Bounds on ground-state correlations in the Hubbard model on the two-leg ladder with flux π at n = 3/4

Spin-½ electrons move on an infinite one-dimensional lattice with sites A and B in each cell. Each cell's bonds, with the far end's cell offset in brackets, are of two types:
  α: A–A(1), with t = 1; B–B(1), with t = −1
  β (rungs): A–B, with t = 1
Each site has three bonds.

  H = −Σ_bonds t T_ij + Σ_sites U d_i,

with T_ij = Σ_σ (c†_iσ c_jσ + h.c.), n_i = n_i↑ + n_i↓ and d_i = n_i↑ n_i↓. Here U = 12. There are n = 3/4 electrons per site, or 3/2 per cell, and e is the ground-state energy per site. What can be proved about ⟨d(A0)⟩ and ⟨S(A0)·S(A1)⟩, with S_i the spin at i, and about other local means, in any ground state averaged over the translations and point symmetries of H? Sites are named by position, so B1 is site B of cell 1.

Bounds and proved ranges are rounded outwards (lower ends down, upper ends up), and a tiny safety margin can shift even round values. Percentages and ratios come from the printed numbers.

Averaging also over spin rotations changes none of the means bounded here. The state's expectation values (moments) have the given density, and obey four more kinds of constraint. Minimizing and maximizing a mean over all symmetric moments that do so is a semidefinite program, whose dual certifies the range. Symmetries may change signs of c, so within a type a hopping on a bond of opposite t counts with a minus sign.

Positivity: ⟨O†O⟩ ≥ 0 for every O on one bond, and for all linear combinations of the following. Operators are taken from windows: those of radius 0 to 2, counted in bonds, around the sites A0 A1 hold 2, 6 and 10 sites. The largest supplies c_i; b_i. That of radius 1 supplies S_i; {n_i, n_i²}; c_i c_i; c†_i c_j; c_i c_j; ñ_i c_j; S_i c_j; c†_i c_j c_j; S_i S_j; S_i c_l; ñ_i c_l. Here a pair i, j is a bond; l is two bonds from i; ñ_i = n_i − 1; b_iσ = (2n_i,−σ − 1)c_iσ. Adjoints and all spin components are included. Positivity is also imposed for all O on the sites A0 B0 A1 B1. These involve 791 moments and give e ≥ −0.868.

Energy: a ground state lies below every trial state. Uncorrelated sites, filled at random so as to minimize just the on-site terms, have energy 0. A Hartree–Fock state in a quadrupled cell (local spins up to 0.40, hardly any net spin, densities that differ by up to 0.21 on equivalent sites) gives e ≤ −0.574. Matrix-product states of bond dimension 16, 40 and 100 give e ≤ −0.737, −0.755 and −0.760. So the moments' energy is held below −0.760.

Stationarity: ⟨[H, O]⟩ = 0 for every number-conserving O. A search among O of low degree gave 17 independent equations with no new moments, raising the bound to −0.867. Examples follow. We write P_ij = c†_i↑ c†_i↓ c_j↓ c_j↑ + h.c., X_ij = Σ_σ (c†_iσ c_jσ + h.c.) n_i,−σ, Y_ij = Σ_σ (c†_iσ c_jσ + h.c.)(n_i,−σ − n_j,−σ)², S_ij = ½ c†_i σ c_j + h.c. (σ being the Pauli matrices) and R_kij = c†_k↑ c†_k↓ (c_i↓ c_j↑ + c_j↓ c_i↑) + h.c.
O = Σ_σ n_i,−σ c†_iσ c_jσ − h.c., with i = A2, j = A1, gives after merging equivalent terms
  4⟨d(A1)⟩ − ⟨n(A1) n(A2)⟩ + 4⟨S(A1)·S(A2)⟩ + 2⟨P(A1,A2)⟩ + 6⟨Y(A1,A2)⟩ + ⟨X(A1,B2)⟩ + ⟨X(A0,A2)⟩ − 0.5⟨n(A2) T(A1,B2)⟩ + 2⟨S(A2)·S(A1,B2)⟩ + ⟨R(A2,A1,B2)⟩ − 0.5⟨n(A2) T(A1,A3)⟩ + 2⟨S(A2)·S(A1,A3)⟩ + ⟨R(A2,A1,A3)⟩ = 0.
From the best trial state's unrounded means these terms are about 0.05, −0.52, −0.66, 0.02, 1.51, −0.002, 0.05, 0.04, −0.28, 0.05, −0.05, −0.29 and 0.07, with sum −0.01. Without stationarity, the moments found at the lowest and highest ⟨d(A0)⟩ make it −1.35 and 1.40.
O = Σ_σ n_i,−σ c†_iσ c_jσ − h.c., with i = B0, j = A0, gives after merging equivalent terms
  4⟨d(A0)⟩ − ⟨n(A0) n(B0)⟩ + 4⟨S(A0)·S(B0)⟩ + 2⟨P(A0,B0)⟩ + 6⟨Y(A0,B0)⟩ − 2⟨X(A0,B1)⟩ + ⟨n(B0) T(A0,B1)⟩ − 4⟨S(B0)·S(A0,B1)⟩ − 2⟨R(B0,A0,B1)⟩ = 0.
From the best trial state's unrounded means these terms are about 0.05464, −0.51659, −0.29940, 0.01858, 1.12194, 0.00464, 0.07969, −0.56440 and 0.10036, with sum −0.00054. Without stationarity, the moments found at the lowest and highest ⟨d(A0)⟩ make it −1.22 and 0.91.

Stability: the state is a ground state of H − μN for some chemical potential μ, so ⟨O†[H − μN, O]⟩ ≥ 0. This is imposed for linear combinations of one-site operators from the window of radius 1. Since μ is unknown, they have to conserve N. For Hermitian O it is the sum rule ⟨[O, [H, O]]⟩ ≥ 0:
  O = d(A0) gives ⟨X(A0,B0)⟩ + 2⟨X(A0,A1)⟩ ≥ 0;
  O = n(A0) gives ⟨T(A0,B0)⟩ + 2⟨T(A0,A1)⟩ ≥ 0.

The table has the proved ranges as constraints are added, and then as some are weakened again.
constraints | ⟨d(A0)⟩ | ⟨S(A0)·S(A1)⟩ | seconds
single bonds and energy | 0.0000 to 0.1242 | −0.551 to 0.132 | 0.1
positivity and energy | 0.0006 to 0.0387 | −0.286 to 0.054 | 6
+ stationarity | 0.0062 to 0.0276 | −0.280 to 0.050 | 7
+ stability | 0.0062 to 0.0276 | −0.280 to 0.050 | 6
all four, with the mean-field ceiling −0.574 | 0.0004 to 0.0466 | −0.319 to 0.136 | 6
no energy ceiling | 0.0000 to 0.3751 | −0.359 to 0.188 | 5
no energy ceiling and no stability | 0.0000 to 0.3751 | −0.359 to 0.188 | 5
For ⟨d(A0)⟩, stationarity narrows the range by 44%. With no ceiling it is 18 times as wide. For ⟨S(A0)·S(A1)⟩, stationarity narrows the range by 2.9%. With no ceiling it is 1.7 times as wide.

With all constraints, the proved ranges are these, beside uncertified values.
mean | bonds apart | proved range | best trial state | mean field
⟨d(A0)⟩ | 0 | 0.0062 to 0.0276 | 0.0137 | 0.0127
⟨T(A0,B0)⟩ | 1 | 0.287 to 0.797 | 0.590 | 0.518
⟨T(A0,A1)⟩ | 1 | 0.494 to 0.811 | 0.629 | 0.468
⟨T(A0,A2)⟩ | 2 | −0.347 to 0.476 | 0.206 | 0.033
⟨T(A0,A3)⟩ | 3 | −0.684 to 0.536 | −0.011 | −0.061
⟨S(A0)·S(A1)⟩ | 1 | −0.280 to 0.050 | −0.166 | −0.018
⟨S(A0)·S(B0)⟩ | 1 | −0.308 to 0.105 | −0.075 | −0.049
⟨S(A0)·S(A2)⟩ | 2 | −0.397 to 0.152 | −0.028 | −0.120
⟨S(A0)·S(B1)⟩ | 2 | −0.272 to 0.122 | −0.035 | 0.001
⟨S(A0)·S(B2)⟩ | 3 | −0.469 to 0.250 | 0.012 | 0.021
⟨n(A0) n(B0)⟩ | 1 | 0.464 to 0.613 | 0.517 | 0.510
⟨n(A0) n(A1)⟩ | 1 | 0.465 to 0.571 | 0.520 | 0.510
⟨n(A0) n(A2)⟩ | 2 | 0.456 to 0.662 | 0.554 | 0.562
⟨n(A0) n(B1)⟩ | 2 | 0.484 to 0.640 | 0.549 | 0.539
⟨P(A0,A1)⟩ | 1 | −0.009 to 0.037 | 0.012 | 0.011
⟨P(A0,B0)⟩ | 1 | −0.016 to 0.034 | 0.009 | 0.011

The sign of the spin correlation is left open for ⟨S(A0)·S(A1)⟩, ⟨S(A0)·S(B0)⟩, ⟨S(A0)·S(A2)⟩, ⟨S(A0)·S(B1)⟩ and ⟨S(A0)·S(B2)⟩. The ranges exclude the mean-field value of ⟨T(A0,A1)⟩. The energy itself is known to 14% of the 0.760 gained over the uncorrelated sites: −0.867 ≤ e ≤ −0.760.